The terms of spin 1 of h¹⁸ with Coulomb repulsion on a sphere: a test of Hund's first rule by pair counting

18 electrons occupy the 22 states of one l = 5 shell, without spin–orbit coupling. With n_λ the number of pairs of orbital angular momentum λ,
H = 100 n₀ + 24 n₁ + 26 n₂ + n₃ + 4 n₄ − 11 n₅ − 5 n₆ − 16 n₇ − 5 n₈ − 14 n₉ + 21 n₁₀,
scaled and rounded from Coulomb repulsion on a sphere's surface, less its monopole part. Bound E, the lowest of the 95 terms of spin 1, and compare it with the term that Hund's rules pick.

Bounds are rounded outwards (lower ones down, upper ones up), the certificate's collected terms down, and the distance to Hund's term up. Gaps and percentages come from the printed numbers.

Hund's term ⁵T occurs once and contains the determinant with m = 5, …, −5 up and m = 5, 4, 3, 2, 1, 0, −1 down. That has n₀ = 7/11, n₁ = 63/11, n₂ = 35/11, n₃ = 147/11, n₄ = 63/11, n₅ = 280/13, n₆ = 91/11, n₇ ≈ 30.33, n₈ = 119/11, n₉ ≈ 40.04 and n₁₀ = 147/11, so, from the unrounded numbers, E(⁵T) ≈ −777.51. Likewise m = 5, 4, 3, 2, 1, 0, −1, −2, −3, −4 up and m = 5, 4, 3, 2, 1, 0, −1, −2 down is a ³W state with n₀ = 7/11, n₁ = 63/11, n₂ = 35/11, n₃ = 147/11, n₄ = 63/11, n₅ = 21, n₆ = 91/11, n₇ ≈ 29.34, n₈ ≈ 11.08, n₉ ≈ 39.57 and n₁₀ ≈ 15.10, so, from the unrounded numbers, E ≤ −713.9.

Minimizing ⟨H⟩ over mean n_λ ≥ 0, under conditions that every state obeys, bounds E from below. Of the 153 pairs, spin 1 makes Y = n₁ + n₃ + n₅ + n₇ + n₉ = S(S + 1)/2 + 3·18·16/8 = 109 triplets. So E ≥ −1964.0, at n₆ = 44 and n₇ = 109. The squares of the charge and spin multipoles of rank k ≤ 10 can't be negative: G_k = 18 + 2 Σ R_k n_λ ≥ 0 and G′_k = 54 + 2 (Σ_(λ odd) − 3 Σ_(λ even)) R_k n_λ ≥ 0, with the 6j symbol R_k = 11(−1)^λ{5 5 λ; 5 5 k}. The four holes form pairs too. In a channel of w = 2λ + 1 (singlet) or 3(2λ + 1) (triplet) states, reordering the operators counts h_λ = n_λ + w(1 − 2·18/22) ≥ 0 of them, so n₀ ≥ 7/11, n₁ ≥ 63/11, n₂ ≥ 35/11, n₃ ≥ 147/11, n₄ ≥ 63/11, n₅ ≥ 21, n₆ ≥ 91/11, n₇ ≥ 315/11, n₈ ≥ 119/11, n₉ ≥ 399/11 and n₁₀ ≥ 147/11. With v particles unpaired (the seniority), the quasi-spin Casimir gives n₀ = (18 − v)(6 − v)/44. The levels divide into 5 with v = 2 and 90 with v = 4, so n₀ ≤ 16/11.

Each step imposes the violated condition that raises the bound most. Only the closest runners-up are named, and bounds come from the unrounded minima.
1. G₂ = 18 + (390 n₀ + 351 n₁ + 277 n₂ + 176 n₃ + 60 n₄ − 55 n₅ − 149 n₆ − 198 n₇ − 174 n₈ − 45 n₉ + 225 n₁₀)/195 is −126 there. Imposing G₂ ≥ 0 gives E ≥ −1403.7, at n₄ ≈ 38.04, n₆ ≈ 5.96 and n₉ = 109. In its place, n₁₀ ≥ 147/11 would give −1616.6, n₁ ≥ 63/11 would give −1735.0 and n₃ ≥ 147/11 would give −1736.9.
2. G₄ = 18 + (234 n₀ + 156 n₁ + 36 n₂ − 69 n₃ − 107 n₄ − 60 n₅ + 36 n₆ + 96 n₇ + 36 n₈ − 108 n₉ + 36 n₁₀)/117 is −116 there. Imposing G₄ ≥ 0 gives E ≥ −964.0, at n₃ ≈ 55.99, n₆ = 44, n₇ ≈ 28.91 and n₉ ≈ 24.09. In its place, n₇ ≥ 315/11 would give −1194.4, G′₃ (which was −127) would give −1244.5 and n₁₀ ≥ 147/11 would give −1271.4.
3. G₆ = 18 + (13260 n₀ + 3978 n₁ − 5066 n₂ − 5032 n₃ + 2040 n₄ + 5015 n₅ − 1271 n₆ − 4878 n₇ + 4614 n₈ − 1665 n₉ + 225 n₁₀)/6630 is −60.3 there. Imposing G₆ ≥ 0 gives E ≥ −866.7, at n₁ ≈ 3.04, n₃ ≈ 44.06, n₅ ≈ 45.30, n₆ = 44 and n₇ ≈ 16.60. In its place, G′₉ (which was −33) would give −922.5.
4. Imposing n₀ ≥ 7/11 gives E ≥ −829.6, at n₀ = 7/11, n₁ ≈ 2.10, n₃ ≈ 44.56, n₅ ≈ 45.21, n₆ = 477/11 and n₇ ≈ 17.12. In its place, G₁₀ (which was −20) would give −836.8.
5. G₁₀ = 18 + (352716 n₀ − 293930 n₁ + 203490 n₂ − 116280 n₃ + 54264 n₄ − 20349 n₅ + 5985 n₆ − 1330 n₇ + 210 n₈ − 21 n₉ + n₁₀)/176358 is −17.5 there. Imposing G₁₀ ≥ 0 gives E ≥ −803.4, at n₀ = 7/11, n₁ ≈ 3.67, n₃ ≈ 29.16, n₄ ≈ 31.86, n₅ ≈ 32.90, n₆ ≈ 11.50 and n₇ ≈ 43.27. In its place, n₁₀ ≥ 147/11 would give −807.8.
6. Imposing n₂ ≥ 35/11 gives E ≥ −799.6, at n₀ = 7/11, n₁ ≈ 1.76, n₂ = 35/11, n₃ ≈ 32.80, n₄ ≈ 18.85, n₅ ≈ 40.25, n₆ ≈ 21.34 and n₇ ≈ 34.19. In its place, n₈ ≥ 119/11 would give −800.5.
7. Imposing n₁₀ ≥ 147/11 gives E ≥ −793.1, at n₀ = 7/11, n₂ = 35/11, n₃ ≈ 24.74, n₅ ≈ 39.58, n₆ = 295/11, n₇ ≈ 24.96, n₉ ≈ 19.72 and n₁₀ = 147/11. In its place, n₈ ≥ 119/11 would give −796.8.
8. Imposing n₄ ≥ 63/11 gives E ≥ −788.5, at n₀ = 7/11, n₂ = 35/11, n₃ ≈ 22.58, n₄ = 63/11, n₅ ≈ 37.97, n₆ = 232/11, n₇ ≈ 29.76, n₉ ≈ 18.69 and n₁₀ = 147/11. In its place, G′₇ (which was −25) would give −789.0.
9. Imposing n₈ ≥ 119/11 gives E ≥ −786.6, at n₀ = 7/11, n₂ = 35/11, n₃ ≈ 24.48, n₄ = 63/11, n₅ ≈ 30.11, n₆ = 113/11, n₇ ≈ 31.25, n₈ = 119/11, n₉ ≈ 23.16 and n₁₀ = 147/11. In its place, G′₈ (which was −18) would give −787.2.
10. Imposing n₁ ≥ 63/11 gives E ≥ −785.9, at n₀ = 7/11, n₁ = 63/11, n₂ = 35/11, n₃ ≈ 12.15, n₄ = 63/11, n₅ ≈ 17.99, n₆ = 113/11, n₇ ≈ 29.05, n₈ = 119/11, n₉ ≈ 44.09 and n₁₀ = 147/11. In its place, G₉ (which was −17) would give −786.1.
11. Imposing n₅ ≥ 21 gives E ≥ −780.3, at n₀ = 7/11, n₁ = 63/11, n₂ = 35/11, n₃ ≈ 11.83, n₄ = 63/11, n₅ = 21, n₆ = 113/11, n₇ ≈ 28.40, n₈ = 119/11, n₉ ≈ 42.04 and n₁₀ = 147/11. In its place, G₃ (which was −4.3) would give −780.6.
12. Imposing n₃ ≥ 147/11 gives E ≥ −761.7, at n₀ = 7/11, n₁ = 63/11, n₂ = 35/11, n₃ = 147/11, n₄ = 63/11, n₅ = 21, n₆ = 113/11, n₇ ≈ 30.61, n₈ = 119/11, n₉ ≈ 38.30 and n₁₀ = 147/11. In its place, G₅ (which was −2.3) would give −778.3.
Now all 32 hold. For a certificate, subtract the conditions with rounded multipliers, collect terms, and give all 153 pairs the lowest coefficient:
H ≥ H − 2.549 G₂ − 97.95 h₀ − 25.43 h₂ − 21.11 h₁₀ − 6.268 h₄ − 0.3268 h₈ − 32.82 h₁ − 3.131 h₅ − 12.11 h₃ + 10.36 (Y − 109)
≥ −294.7826 − 3.0480 n₀ − 3.0482 n₁ − 3.0509 n₂ − 3.0507 n₃ − 3.0524 n₄ − 3.0521 n₅ − 3.0524 n₆ − 3.0518 n₇ − 3.0524 n₈ − 3.0518 n₉ − 3.0512 n₁₀
≥ −294.7826 − 153·3.0524 ≥ −761.8. The unrounded certificate, which isn't printed, proves the stronger −761.7.

The best S = 1 vector in 119 determinants, with n_λ ≈ 0.64, 5.73, 3.18, 13.36, 6.03, 21.21, 9.04, 29.54, 11.74, 39.16, 13.37, gives E ≤ −755.9. Its excess of 5.9 over −761.8 comes from the certificate's terms (multiplier times value in the unrounded state), led by 2.549·1.05 for G₂ (45%), 6.268·0.300 for h₄ (32%), 3.131·0.213 for h₅ (11%), 0.3268·0.920 for h₈ (5%) and 21.11·0.00731 for h₁₀ (3%). The other 4% is rounding and smaller terms. The linear program (10 ms) leaves a gap of 27% of 21.7, that vector's distance to ⁵T. For O cubic in the fermion operators, O†O + OO† ≥ 0 has no three-body part. These T1 and T2 conditions (0.2 s) raise the bound to −760.4 (gap 21%).
So 17.1 ≤ E − E(⁵T) ≤ 21.7, with the lower bound from the run with T1 and T2, whose own certificate isn't printed. The terms of spin 1 obey Hund's first rule, as is proved from step 12 on.

Lower and upper bounds on the lowest term of each spin, measured from ⁵T:
S | how many | linear program | + T1, T2 | at most
2 | 24 | −4.9 | −3.0 | 0.0
1 | 95 | 15.8 | 17.1 | 21.7
0 | 76 | 26.1 | 27.9 | 33.1
The ground state has S = 2, and a change of spin costs at least 17.1.